Bose–Bose mixture on the sodalite net at filling 1/2 + 1/2

Each site of the infinite sodalite net (the corners and edges of space-filling truncated octahedra) holds any number of bosons a and b, with n = n_a + n_b. A site has 4 neighbours.
H = −Σ_⟨ij⟩ K_ij + Σ u_i, with K_ij = a_i†a_j + b_i†b_j + h.c. and u = 3n_a(n_a − 1) + 3n_b(n_b − 1) + (3/2)n_a n_b.
Bound e, the lowest energy per site at mean density ⟨n_a⟩ = 1/2 and ⟨n_b⟩ = 1/2.

Bounds and percentage ranges are rounded outwards (lower ends down, upper ends up). Gaps and other percentages come from the printed numbers.

Anderson's bound writes H as a sum of overlapping cluster Hamiltonians h, each at least its lowest level. A chemical potential handles the density: replacing u by v = u + n shifts e by 1. Each h conserves N = Σ n, so small N can be diagonalized (levels at or near the minimum are rounded down, to certified floors). For the tail of large N, h is bounded by a sum of one-site floors, since ±K_ij ≤ n_i + n_j, and minimizing over the composition gives u ≥ (15/8)n² − 3n.
A bond has h = −K₁₂ + ¼(v₁ + v₂). On |a, b⟩, |ab, 0⟩ (symmetrized) it is [1/2, −2; −2, 7/8]. For N = 0…5 the lowest levels, with their (N_a, N_b), are 0, −0.75 (1, 0), −1.3213 (1, 1), −1.27 (2, 1), −1.032 (2, 2), −0.065 (3, 2). For whole n the floor is 0.46875n² − 1.5n ≥ n − 3.28125 on each end, so h ≥ N − 6.5625, which is at least −0.5625 from N = 6 on. So e ≥ −1 + 2 × (−1.3213) ≥ −3.643.

For the star of bonds around a site, let h be 0.56u + 0.78n at the centre, plus the mean of 0.44u + 0.94n − 2K over its 4 neighbours. For N = 0…7 the lowest levels, with their (N_a, N_b), are 0, −0.529 (1, 0), −0.952 (1, 1), −1.151 (2, 1), −1.303 (2, 2), −1.3026 (3, 2), −1.26 (3, 3), −1.075 (4, 3), and none is below −0.849 from there to N = 14. For whole n the floor is 1.05n² − 2.9n ≥ 0.7n − 3 on the centre and 0.20625n² − 0.595n ≥ 0.7n − 2.02875 on each of 4 tips, so h ≥ 0.7N − 11.115, which is at least −0.615 from N = 15 on. The stars add up to H with u replaced by u + 1.72n, so e ≥ −1.72 − 1.303 ≥ −3.023.

Trial states bound e from above. The best Gutzwiller product of one-site states that was found has probabilities P(0), P(1), … ≈ 0.277, 0.481, 0.209, 0.031, 0.002, <0.001, … with |⟨a⟩| = 0.67 and |⟨b⟩| = 0.67. From its unrounded amplitudes, on-site energy 0.92 and hopping −3.642 give e ≤ −2.722. Products of clusters of 2 sites, holding 1/4 of the bonds, give −2.737.

In the table, a cluster's bonds first have equal weights within a class, each with its share of its ends. Then each u, n_a, n_b and bond gets its own weight. The chemical potential is optimized for every entry. Sectors up to the listed N are certified one by one, on symmetric states, which hold the lowest level by Perron–Frobenius. Gaps from the reweighted bounds to −2.737 are relative to T = 3.64, the size of the hopping energy in the cluster product.
clusters | sites | N ≤ | states in the largest sector | e ≥ (equal) | e ≥ (reweighted) | gap | seconds
bonds | 2 | 18 | 50 | −3.643 | −3.643 | 25% | 0.4
pairs of adjacent bonds | 3 | 10 | 225 | −3.218 | −3.215 | 13% | 0.7
4-rings | 4 | 12 | 952 | −3.157 | −3.157 | 12% | 2
stars | 5 | 15 | 8579 | −3.025 | −3.023 | 7.9% | 8

For the stars, leaving the weights of n or of u unoptimized gives −3.023 or −3.025. With all weights free, also making equivalent sites agree on every P(n) up to n = 4 gives −3.022. At the reweighted optimum (−3.023) the 5-site cluster has N = 5, and P(n) ≈ 0.261, 0.502, 0.213, 0.023, 0.001, <0.001, … on a site of degree 4, against 0.276, 0.483, 0.209, 0.030, 0.002, <0.001, … in the cluster product. Thus −3.022 ≤ e ≤ −2.737, and the Gutzwiller bound is too high by 0.41% to 8.3% of T.

With the hopping scaled by s, using reweighted 4-rings:
s | e ≥ | Gutzwiller e ≤
1/4 | −0.472 | −0.277
1/2 | −1.309 | −0.994
3/4 | −2.217 | −1.829
5/4 | −4.115 | −3.645
3/2 | −5.084 | −4.587
2 | −7.041 | −6.505
As e is concave in s, the true hopping energy at s = 1 is at least (−7.041 + 2.737)/1 = −4.304 and at most (−2.737 + 0.472)/0.75 = −3.02.